Contact forces on a line: energy bounds for AABB and AAABB with masses 3 : 4

Particles on a continuous line, at zero total momentum, have H = Σpᵢ²/2mᵢ − Σgᵢⱼ δ(xᵢ − xⱼ), with ħ = 1, masses m_A = 3 and m_B = 4, and couplings g_AA = 2, g_AB = 1 and g_BB = 2. Like particles are bosons. Bound the bottom E of the spectrum of AABB and AAABB, and test its stability.

Bounds given as decimals are rounded outwards (lower ones down, upper ones up), and decimal values of ε down. Percentages come from the printed numbers.

Pairs. If the kinetic energy is shared out as Σaᵢⱼpᵢⱼ², with pᵢⱼ conjugate to xᵢ − xⱼ, each attractive pair contributes at least −g²/4a. With μ the reduced mass, the naive a = 1/[2μ(N − 1)], for N particles, drops the pairs' overall motion, and Hall and Post's a = (mᵢ + mⱼ)/(2μΣm) does not. Their optimized version also mixes spectators' momenta into each pᵢⱼ (particles are numbered alphabetically). Percentages are gaps to the best upper bound, relative to its size.
For AABB, the attractive pairs AA, AB and BB get a = (1/9, 7/72, 1/12) and E ≥ −9 + 4 × (−18/7) − 12 = −219/7 (97%), or a = (1/7, 7/48, 1/7) and E ≥ −7 + 4 × (−12/7) − 7 = −146/7 (31%). With p₁₂ = (p₁ − p₂)/2, p₁₃ = (p₁ − p₃)/2 − (1/7)p₄ and p₃₄ = (p₃ − p₄)/2, the shares can be a = (0.22167, 0.11165, 0.19303), rounded down, and E ≥ −18.65 (17%).
For AAABB, the attractive pairs AA, AB and BB get a = (1/12, 7/96, 1/16) and E ≥ 3 × (−12) + 6 × (−24/7) − 16 = −508/7 (117%), or a = (2/17, 49/408, 2/17) and E ≥ 3 × (−17/2) + 6 × (−102/49) − 17/2 = −2278/49 (39%). With p₁₂ = (p₁ − p₂)/2, p₁₄ = (p₁ − p₄)/2 + (1/36)(p₂ + p₃) − (1/12)p₅ and p₄₅ = (p₄ − p₅)/2, the shares can be a = (0.17076, 0.086530, 0.15986), rounded down, and E ≥ −41.16 (23%).

Orderings. Cut space into the orderings of the particles, and split each contact's g into shares y and y′ for the two orderings that meet there. In one ordering, give the particles numbers u that step up by y from left to right. Completing the squares |∂ᵢΨ + 2mᵢuᵢΨ|², with Σmu shifted to 0, absorbs those shares and leaves the energy ε = −2[Σmu² − (Σmu)²/Σm], so E ≥ min ε. One choice is y = g/2. Another is Barta's, 2mᵢuᵢ = −∂ᵢ ln ψ for ψ = exp(−Σκᵢⱼ|xᵢ − xⱼ|) with κ = μg, and then ε is ψ's local energy. Mirror images are counted together.
For AABB, κ = 3 (AA), 12/7 (AB) and 4 (BB).
ordering | ε for y = g/2 | 2mu from ψ | its ε
AABB | −157/7 | −45/7, −3/7, −4/7, 52/7 | −97/7
ABAB | −61/7 | −45/7, −4, 3, 52/7 | −121/7
ABBA | −16 | −45/7, −4, 4, 45/7 | −871/49
BAAB | −19 | −52/7, −3, 3, 52/7 | −823/49
Halving is limited by AABB, where u = (0, 1, 3/2, 5/2) and E ≥ −2[37 − 19²/14] = −157/7 (41%). Barta's choice is limited by ABBA, and gives E ≥ −871/49 (12%).
For AAABB, κ = 3 (AA), 12/7 (AB) and 4 (BB).
ordering | ε for y = g/2 | 2mu from ψ | its ε
AAABB | −848/17 | −66/7, −24/7, 18/7, 8/7, 64/7 | −1396/49
AABAB | −416/17 | −66/7, −24/7, −16/7, 6, 64/7 | −1660/49
AABBA | −608/17 | −66/7, −24/7, −16/7, 40/7, 66/7 | −1780/49
ABAAB | −512/17 | −66/7, −40/7, 0, 6, 64/7 | −1732/49
ABABA | −16 | −66/7, −40/7, 0, 40/7, 66/7 | −1852/49
BAAAB | −48 | −64/7, −6, 0, 6, 64/7 | −1612/49
Halving is limited by AAABB, where u = (0, 1, 2, 5/2, 7/2) and E ≥ −2[89 − 33²/17] = −848/17 (49%). Barta's choice is limited by ABABA, and gives E ≥ −1852/49 (13%).

Best shares. Maximizing min ε, with y + y′ ≥ g at each contact, is a convex problem, whose solution is rounded here. The last column compares its multipliers with the orderings' probabilities in the best one-term trial state, each rounded so that they add up to 1. For AABB:
ordering | y | ε | probability
AABB | 1, 0.141, 1 | −15.93 | 0.380 / 0.402
ABAB | 0.601, 0.859, 0.503 | −15.91 | 0.302 / 0.297
ABBA | 0.497, 1, 0.497 | −15.93 | 0.186 / 0.174
BAAB | 0.399, 1, 0.399 | −15.94 | 0.132 / 0.127
So E ≥ −15.94, and with six decimals in y, E ≥ −15.922 (0.23%, 0.05 s).
For AAABB:
ordering | y | ε | probability
AAABB | 1, 1, −0.063, 1 | −33.50 | 0.235 / 0.266
AABAB | 1, 0.4, 1.063, 0.319 | −33.49 | 0.194 / 0.195
AABBA | 1, 0.299, 1, 0.681 | −33.50 | 0.215 / 0.200
ABAAB | 0.841, 0.6, 1, 0.241 | −33.48 | 0.176 / 0.169
ABABA | 0.759, 0.701, 0.701, 0.759 | −33.45 | 0.094 / 0.087
BAAAB | 0.159, 1, 1, 0.159 | −33.50 | 0.086 / 0.083
So E ≥ −33.50, and with six decimals in y, E ≥ −33.484 (0.24%, 0.03 s).

Upper bounds. The state exp(−Σ c × gap between neighbours) is continuous if each rate c depends only on the two groups that the gap separates, and an ordering then has weight Π1/c, as does its mirror image.
For AABB, ψ has c = 45/7 (A|ABB), 52/7 (B|AAB), 48/7 (AA|BB) and 73/7 (AB|AB), and the weighted mean of its ε gives E ≤ −15.82. Rates (6.4, 7.5, 7.4, 10) give −15.861, and a sum of six such terms gives −15.886 (0.5 s).
For AAABB, ψ has c = 66/7 (A|AABB), 64/7 (B|AAAB), 90/7 (AA|ABB), 106/7 (AB|AAB) and 72/7 (BB|AAA), and the weighted mean of its ε gives E ≤ −33.26. Rates (9.3, 9.5, 13, 15, 11) give −33.368, and a sum of six such terms gives −33.404 (1.3 s).

Result. The same method bounds the fragments, whose energies are the break-up thresholds. For AABB, −15.922 ≤ E ≤ −15.886. The thresholds obey E(ABB) ≥ −7.051, E(BB) + E(AA) ≥ −7.000, E(AAB) ≥ −6.013 and E(AB) + E(AB) ≥ −1.715, so AABB is stable by at least 8.8. For AAABB, −33.484 ≤ E ≤ −33.404. The thresholds obey E(AAAB) ≥ −18.462, E(AAA) + E(BB) ≥ −16.000, E(AABB) ≥ −15.922 and E(ABB) + E(AA) ≥ −10.051, and the rest are no lower than the last, so AAABB is stable by at least 14.